What does it cost to align the spins of Bi⁷⁵⁺?

Bi⁷⁵⁺ (oxygen-like bismuth) has 8 electrons and a fixed nucleus, with H = Σᵢ(−½∇ᵢ² − 83/rᵢ) + W (continuum, nonrelativistic, atomic units), where W sums 1/rᵢⱼ over 28 pairs. Bound the lowest energy E(S) at total spin S = 0, 1, 2, 3 and 4, and compare it with the ground state's, E₀.

Bounds, including those on the percentage cost of full polarization, are rounded outwards (lower ones down, upper ones up). Gaps and percentages come from the printed numbers.

The Hartree–Fock determinant 1s² 2s² 2p⁴ ³P gives E₀ ≤ −11593.5. A multiplet of spin S or more has a component with 4 + S electrons up and 4 − S down, which fill levels separately. Without W, shell n holds n² of each at −3444.5/n²:

S | up, by shell | down, by shell | Σ 1/(2n²) | E(S) ≥
0 | 1 + 3 | 1 + 3 | 7/4 | −12055.8
1 | 1 + 4 | 1 + 2 | 7/4 | −12055.8
2 | 1 + 4 + 1 | 1 + 1 | 121/72 | −11577.4
3 | 1 + 4 + 2 | 1 | 29/18 | −11099.0
4 | 1 + 4 + 3 | 0 | 7/6 | −8037.2

This already excludes S ≥ 2 for the ground state. Smearing the 8 electrons to Gaussians of width s lowers their repulsion, and their difference from a screening charge (charges q shaped like exp(−r²/a²)) has a positive Coulomb energy. Dropping that square gives Onsager's inequality W ≥ Σᵢu(rᵢ) − D, with u(r) = maxₛ[Σq erf(r/√(a² + s²))/r − 1/(√(2π)s)] and D = ΣΣqq′/√(π(a² + a′²)). That leaves independent electrons, whose lowest levels we add up. In −½∇² − 83/r + u with no condition on the spin, (q, a) = (1.42, 0.017), (2.91, 0.043), (3.65, 0.08) gives D ≤ 496.63 and, per electron, the lower bounds 1s² −3295.23, 2s² −772.94, 2p⁴ −762.68, so E₀ ≥ −11187.06 − 496.63 ≥ −11683.7.

Refitting the screening for each S, and taking a determinant of that spin, brackets each excitation energy:

S | determinant | E(S) ≤ | E(S) ≥ | E(S) − E₀
0 | 1s² 2s² 2p⁴ | −11591.8 | −11683.7 | 0 to 91.9
1 | 1s² 2s² 2p⁴ | −11593.5 | −11683.7 | 0 to 90.2
2 | 1s² 2s² 2p³ 3s | −11172.0 | −11252.7 | 340.8 to 511.7
3 | 1s² 2s 2p³ 3s 3p | −10734.3 | −10805.4 | 788.1 to 949.4
4 | 1s 2s 2p³ 3s 3p² | −7769.9 | −7811.6 | 3781.9 to 3913.8

Here are the certificates for four of these rows. For S = 1, (q, a) = (1.42, 0.017), (2.91, 0.043), (3.65, 0.08) and D ≤ 496.63 (the unrounded sum of self-energies near 47.3, 78.6, 66.4 and cross terms near 101, 71.5, 132). For S = 2, (q, a) = (1.77, 0.019), (3.93, 0.054), (2.28, 0.13) and D ≤ 439.44 (the unrounded sum of self-energies near 65.8, 114, 16.0 and cross terms near 137, 34.7, 71.8). For S = 3, (q, a) = (1.76, 0.019), (3.35, 0.053), (2.81, 0.14) and D ≤ 400.64 (the unrounded sum of self-energies near 65.0, 84.5, 22.5 and cross terms near 118, 39.5, 71.0). For S = 4, (q, a) = (1.37, 0.027), (3.29, 0.062), (3.32, 0.16) and D ≤ 303.54 (the unrounded sum of self-energies near 27.7, 69.6, 27.5 and cross terms near 75.2, 31.6, 71.8). Lower bounds on the filled levels:

subshell | S = 1 | S = 2 | S = 3 | S = 4
1s | 1↑ 1↓ −3295.23 | 1↑ 1↓ −3306.21 | 1↑ 1↓ −3313.83 | 1↑ −3344.54
2s | 1↑ 1↓ −772.94 | 1↑ 1↓ −778.55 | 1↑ −782.78 | 1↑ −791.80
2p | 3↑ 1↓ −762.68 | 3↑ −769.28 | 3↑ −774.22 | 3↑ −785.65
3s | empty | 1↑ −335.90 | 1↑ −337.43 | 1↑ −340.01
3p | empty | empty | 1↑ −334.22 | 2↑ −337.34

So E(1) ≥ −11187.06 − 496.63 ≥ −11683.7, E(2) ≥ −10813.26 − 439.44 ≥ −11252.7, E(3) ≥ −10404.75 − 400.64 ≥ −10805.4 and E(4) ≥ −7507.98 − 303.54 ≥ −7811.6. As −11252.7 > −11593.5, every ground state of Bi⁷⁵⁺ has S ≤ 1. Between neighbouring rows the bounds prove E(1) < E(2), E(2) < E(3) and E(3) < E(4).

Each gap, split by evaluating the steps in the determinant, against its exchange energy X (uncertified):

S | gap | smearing loss | dropped square | the rest | X | gap/X
0 | 91.9 | 45.6 | 45.9 | 0.4 | 113 | 0.81
1 | 90.2 | 44.5 | 45.4 | 0.3 | 115 | 0.78
2 | 80.7 | 39.8 | 40.6 | 0.3 | 109 | 0.74
3 | 71.1 | 34.7 | 36.1 | 0.3 | 107 | 0.66
4 | 41.7 | 17.1 | 24.3 | 0.3 | 87.7 | 0.48

From S = 0 to 4 the antiparallel pairs, which no Fermi hole keeps apart, go from 16 to 0, and the smearing loss from 40% to 19% of X. Full polarization costs between 32.6% and 33.5% of the total binding energy.